Handy–Bessis bounds for a superconducting island with Josephson energy −30 cos φ − 0.2 cos 2φ + 0.8 cos 3φ

A superconducting island has H = 4n² + V in units of its charging energy e²/2C, with V = −30 cos φ − 0.2 cos 2φ + 0.8 cos 3φ. The phase φ has period 2π, and n = −i d/dφ counts Cooper pairs, with no cut-off. V has a local minimum of −29.4 at φ = 0; a local maximum of 29.0 at φ = π. Bound the lowest level, E₀.

Bounds, including derived ones, are rounded outwards (lower ones down, upper ones up). Widths come from the printed numbers.

The lowest state has no node, so cₜ = ∫ψ cos tφ dφ are the moments of a positive measure. For a test function h, (H − E)h = R with
  R = −4h″ + (−30 cos φ − 0.2 cos 2φ + 0.8 cos 3φ − E)h.
At E = E₀, ∫Rψ dφ = 0. Taking h = cos tφ gives
  0.4cₜ₊₃ − 0.1cₜ₊₂ − 15cₜ₊₁ + [4t² − E]cₜ − 15cₜ₋₁ − 0.1cₜ₋₂ + 0.4cₜ₋₃ = 0
With c₀ = 1, in terms of E, c₁ and c₂,
  c₃ = 1.25E + 37.5c₁ + 0.25c₂
  c₄ = (600 + 5E − 6c₁ + 40Ec₁ + 585c₂)/16
  c₅ = (616 + 3005E + 92330c₁ + 40Ec₁ − 1375c₂ + 160Ec₂)/64
  c₆ = (360360 − 22795E + 800E² − 775206c₁ + 48040Ec₁ + 353465c₂ + 320Ec₂)/256
  c₇ = (−5414040 + 1873005E + 1600E² + 56123210c₁ − 338520Ec₁ + 6400E²c₁ − 6452079c₂ + 189920Ec₂)/1024

Their Toeplitz matrix must be positive. Where that fails, some h has R > 0, which the integral above forbids at E₀. At E = −22.8,
  h = 5.8 + 7 cos φ + 3 cos 2φ + cos 3φ
  h″ = −7 cos φ − 12 cos 2φ − 9 cos 3φ
  R = 27.34 − 31 cos φ − 1.96 cos 2φ + 17.74 cos 3φ − 12.5 cos 4φ + 1.1 cos 5φ + 0.4 cos 6φ
R is positive, with minimum 1.1 at φ = 0. As h > 0 too, the local energy E + R/h exceeds E, and E₀ > −22.8 (Barta).
At E = −22.1,
  h = −3.2 − 7.5 cos φ − 2 cos 2φ − cos 3φ
  h″ = 7.5 cos φ + 8 cos 2φ + 9 cos 3φ
  R = 41.58 − 69.7 cos φ + 48.94 cos 2φ − 29.91 cos 3φ + 12.2 cos 4φ − 0.7 cos 5φ − 0.4 cos 6φ
R is positive, with minimum 0.59 at φ ≈ ±0.545. Here h changes sign at φ ≈ ±1.91. Kept only where h < 0, so that hR < 0, the test function is a trial state of energy below E, so E₀ < −22.1.
The table has the best bounds found as more moments are used, each with an exactly checked h. Diagonalization guides the search for E. The interval's width is relative to the first excitation energy, E₁ − E₀ ≈ 14.0.

moments up to | largest parity block | E₀ | width | seconds
harmonic 4 | 3 | [−27.5, 0.3] | 2.0 | 0.04
harmonic 6 | 4 | [−22.68, −22.20] | 0.034 | 0.04
harmonic 8 | 5 | [−22.409, −22.387] | 0.0016 | 0.04
harmonic 10 | 6 | [−22.39900, −22.39880] | 1.4×10⁻⁵ | 0.05
harmonic 12 | 7 | [−22.3989068, −22.3988995] | 5.2×10⁻⁷ | 0.06
harmonic 14 | 8 | [−22.3989032, −22.3989030] | 1.4×10⁻⁸ | 0.07

E₀ is concave in the coefficient of cos 2φ in V, with slope ⟨cos 2φ⟩. The same method gives E₀ ≥ −22.432841 at −0.26 and E₀ ≥ −22.365023 at −0.14. The chords to E₀ ≤ −22.3989030 at −0.2 put ⟨cos 2φ⟩ in [0.56466, 0.56564], and diagonalization gives 0.56515.

Let E* be the lowest level for V = −15 cos φ − 0.2 cos 2φ + 0.8 cos 3φ. With test functions h,
  R = −4h″ + (−15 cos φ − 0.2 cos 2φ + 0.8 cos 3φ − E)h
  0.4cₜ₊₃ − 0.1cₜ₊₂ − 7.5cₜ₊₁ + [4t² − E]cₜ − 7.5cₜ₋₁ − 0.1cₜ₋₂ + 0.4cₜ₋₃ = 0
  c₃ = 1.25E + 18.75c₁ + 0.25c₂
  c₄ = (300 + 5E − 81c₁ + 40Ec₁ + 285c₂)/16
  c₅ = (316 + 1505E + 23555c₁ + 40Ec₁ − 1975c₂ + 160Ec₂)/64
At E = −9.9,
  h = 26.7 + 32 cos φ + 10 cos 2φ + cos 3φ
  h″ = −32 cos φ − 40 cos 2φ − 9 cos 3φ
  R = 23.73 − 30 cos φ + 18.96 cos 2φ − 10.94 cos 3φ + 4.3 cos 4φ + 3.9 cos 5φ + 0.4 cos 6φ
R is positive, with minimum 0.94 at φ ≈ ±0.598. Also h > 0, so E* > −9.9.
At E = −9.6,
  h = −24.4 − 33.2 cos φ − 10 cos 2φ − cos 3φ
  h″ = 33.2 cos φ + 40 cos 2φ + 9 cos 3φ
  R = 15.36 − 11.1 cos φ − 7.9 cos 2φ + 13.2 cos 3φ − 4.78 cos 4φ − 3.9 cos 5φ − 0.4 cos 6φ
R is positive, with minimum 0.25 at φ ≈ ±1.11. Here h < 0, so the local energy E + R/h is below E, and E* < −9.6.
Moments up to harmonic 14 put E* in [−9.7459452, −9.7459451], and E* − E₀ in [12.6529578, 12.6529581].